Temple and Schur bounds for Cr₄ as a square with coupled diagonals

All 4 sites are Cr³⁺ (s = 3/2). H = Σ J Sᵢ·Sⱼ over 6 bonds (model values, cm⁻¹):
J = 22 on 2–3
J = 20 on 1–2, 1–4, 3–4
J = 12 on 1–3, 2–4
Bound E(S), the lowest energy of total spin S, and find the ground state's spin.

Bounds are rounded outwards (lower ones down, upper ones up), and the terms of Schur's sum are rounded up. Errors and differences come from the printed numbers.

With S(…) summing spins, H is H₀ = 12 S₁·S₃ + 12 S₂·S₄ + 20 S(1,3)·S(2,4) plus V = 2 S₂·S₃. If S(1,3) and S(2,4) have spins a and b, H₀ has Kambe's levels ε = −4 a(a+1) − 4 b(b+1) + 10 S(S+1) − 90. Also 2 S₂·S₃ ≥ −2×(3/2)×(3/2 + 1) = −7.5.

By Weyl, a sector's nth level is at least its nth ε − 7.5; ρ is this bound for n = 2. Its first Kambe state has ⟨H⟩ = η ≥ E, where each bond of V adds J × projection factors × the dot product of the groups it joins. V's squared elements w to other states follow from 6j symbols, and only nonzero ones are listed. Temple gives E ≥ η − Σw/(ρ − η) if η < ρ. The Schur complement gives E ≥ L if L < ρ and Σ w/(ε − 7.5 − L) ≤ η − L.

S = 0, 4 multiplets: (a, b) = (3, 3) at ε = −186, (2, 2) at −138, (1, 1) at −106, (0, 0) at −90.
  η = −186 + 2×(1/2)×(1/2)×(−12) = −192, and ρ = −145.5.
  To (2, 2) at −138: w = 2²×63/80 = 3.15
  Temple: E ≥ −192 − 3.15/46.5 ≥ −192.0678.
  Schur: L = −192.0677 works, as 3.15/46.5677 ≤ 0.06765 ≤ 0.0677.

S = 1, 9 multiplets: (a, b) = (3, 3) at ε = −166, (2, 3) at −142, (3, 2) at −142, (2, 2) at −118, …
  η = −166 + 2×(1/2)×(1/2)×(−11) = −171.5, and ρ = −149.5.
  To (2, 3) at −142: w = 2²×1/4 = 1
  To (3, 2) at −142: w = 2²×1/4 = 1
  To (2, 2) at −118: w = 2²×7/10 = 2.8
  Temple: E ≥ −171.5 − 4.8/22 ≥ −171.7182.
  Schur: L = −171.651 works, as 1/22.151 + 1/22.151 + 2.8/46.151 ≤ 0.04515 + 0.04515 + 0.06068 = 0.15098 ≤ 0.151.

Diagonalization certifies −192.061827 ≤ E(0) ≤ −192.061826. Errors from that upper end, relative to η − E ≈ −192 + 192.061826 = 0.061826, with Schur and Ritz keeping the lowest Kambe states exactly:
  Weyl: ≥ −193.5 (2326%)
  Temple: ≥ −192.0678 (9.7%)
  1 state: ≥ −192.0677 (9.5%), ≤ −192 (100%)
  2 states: ≥ −192.061838 (0.019%), ≤ −192.06169 (0.22%)
  3 states: ≥ −192.061827 (<0.01%), ≤ −192.061826 (<0.01%)
Second-order perturbation theory, −192 − 3.15/48 ≈ −192.0656, is too low by 6.1% of η − E.

For other spins Weyl gives E(2) ≥ −133.5 from (3, 3), E(3) ≥ −73.5 from (3, 3), E(4) ≥ 6.5 from (3, 3), and no less for the rest. So S = 0 is lowest, by between −171.651 + 192.061826 = 20.410826 and −171.5 + 192.061827 = 20.561827 cm⁻¹.